Ising triangular-lattice fragment of six spins with a staggered mode

With Pauli matrices X, Y, Z, and no cut-off on the quanta, whose energy is the unit,
H = h + a†a + gV(a + a†), g = 0.2,
h = X₁ + X₂ + X₃ + X₄ + X₅ + X₆ − 0.5(Z₁Z₂ + Z₂Z₃ + Z₂Z₄ + Z₂Z₅ + Z₃Z₄ + Z₄Z₅ + Z₄Z₆),
V = Z₁ − Z₂ + Z₃ + Z₄ + Z₅ − Z₆.
Enclose the lowest energy E.

Bounds are rounded outwards (lower ones down, upper ones up). Gaps come from the printed numbers.

h has the lowest level −6.57326. With |A|² = A†A, dropping |a + gV|² leaves h − 0.04V² ≥ −6.793, where
V² = 6 − 2(Z₁Z₂ − Z₁Z₃ − Z₁Z₄ − Z₁Z₅ + Z₁Z₆ + Z₂Z₃ + Z₂Z₄ + Z₂Z₅ − Z₂Z₆ − Z₃Z₄ − Z₃Z₅ + Z₃Z₆ − Z₄Z₅ + Z₄Z₆ + Z₅Z₆).
The bound ignores the commutators
C = [h, V] = −2i(Y₁ − Y₂ + Y₃ + Y₄ + Y₅ − Y₆),
D = [V, C] = −4(X₁ + X₂ + X₃ + X₄ + X₅ + X₆),
C†C = 24 − 8(Y₁Y₂ − Y₁Y₃ − Y₁Y₄ − Y₁Y₅ + Y₁Y₆ + Y₂Y₃ + Y₂Y₄ + Y₂Y₅ − Y₂Y₆ − Y₃Y₄ − Y₃Y₅ + Y₃Y₆ − Y₄Y₅ + Y₄Y₆ + Y₅Y₆).

Eigenstates have ⟨[H, Va]⟩ = ⟨(C − V)a − gV²⟩ = 0. Adding cg times this and its adjoint turns the square into |a + g(1 − c)V − gcC|², and leaves h − g²[(1 + c²)V² − c(1 − c)D + c²C†C]. Its lowest level, a lower bound on E for any c, is at least −6.729 at c = 0.1, −6.713 at 0.15, −6.708 at 0.2, −6.713 at 0.25 and −6.729 at 0.3 (near the best of eleven values tried, 20 ms in all). For c = 0.2 the operator is
h − 0.0416V² + 0.0064D − 0.0016C†C = −0.288 + 0.9744(X₁ + X₂ + X₃ + X₄ + X₅ + X₆) + 0.0128(Y₁Y₂ − Y₁Y₃ − Y₁Y₄ − Y₁Y₅ + Y₁Y₆ + Y₂Y₃ + Y₂Y₄ + Y₂Y₅ − Y₂Y₆ − Y₃Y₄ − Y₃Y₅ + Y₃Y₆ − Y₄Y₅ + Y₄Y₆ + Y₅Y₆) − 0.4168(Z₁Z₂ + Z₂Z₃ + Z₂Z₄ + Z₂Z₅ + Z₄Z₆) − 0.0832(Z₁Z₃ + Z₁Z₄ + Z₁Z₅ − Z₁Z₆ + Z₂Z₆ + Z₃Z₅ − Z₃Z₆ − Z₅Z₆) − 0.5832(Z₃Z₄ + Z₄Z₅).

The adiabatic bound works with the coordinate q = (a + a†)/2 instead. The zero-point energy of an oscillator of frequency κ gives a†a ≥ (1 − κ²)q² − (1 − κ)/2, and what is left can be minimized at each q. The lowest level of h + 0.4qV is concave in q, so it lies above its chords, and its slope is at most 2.4 in size. At q = 0, ±0.2, …, ±1.4 it is at least −6.574, −6.597, −6.664, −6.766, −6.895, −7.047, −7.218, −7.406. With κ = 0.65 the worst piece is −6.574 − 0.115q + 0.5775q² − 0.175, at q ≈ 0.100, so E ≥ −6.755. A finer and wider grid gives −6.734 at κ = 0.7, and a coherent state at q = 0 gives E ≤ −6.573.

Ritz gives −6.649 with 1 quantum, −6.6583 with 2 and −6.6595396 with 4. From below, E ≥ x if every 64×64 pivot Fₙ = h + n − x − (n + 1)g²VFₙ₊₁⁻¹V is positive, where a completed square shows Fₙ ≥ n/2 for large n. With that and Ritz at 17 quanta, E is in [−6.6595491, −6.6595490] (0.1 s). Relative to the shift from h's level (≈ 0.0863) the gaps are 155% (square), 56% (commutator) and 86% (adiabatic).

uncertified means | h | V² | D | C†C
lowest level at c = 0 | −6.55 | 5.95 | 21.06 | 24.67
at c = 0.2 | −6.56 | 5.86 | 20.87 | 25.14
Ritz state, with ⟨a†a⟩ ≈ 0.052 | −6.51 | 5.62 | 20.66 | 27.54

As g varies, with the lower bounds on the left:
g | square | commutator (c) | adiabatic (κ) | E | coherent state
0.05 | −6.586 | −6.581 (0.2) | −6.584 (0.98) | [−6.579, −6.578] | −6.573
0.1 | −6.625 | −6.605 (0.2) | −6.613 (0.93) | [−6.593, −6.592] | −6.573
0.15 | −6.692 | −6.645 (0.2) | −6.663 (0.85) | [−6.620, −6.619] | −6.573
0.2 | −6.793 | −6.708 (0.2) | −6.734 (0.7) | [−6.660, −6.659] | −6.573
0.3 | −7.129 | −6.934 (0.2) | −6.981 (0.4) | [−6.813, −6.812] | −6.610
0.4 | −7.805 | −7.495 (0.2) | −7.590 (0.1) | [−7.265, −7.264] | −7.119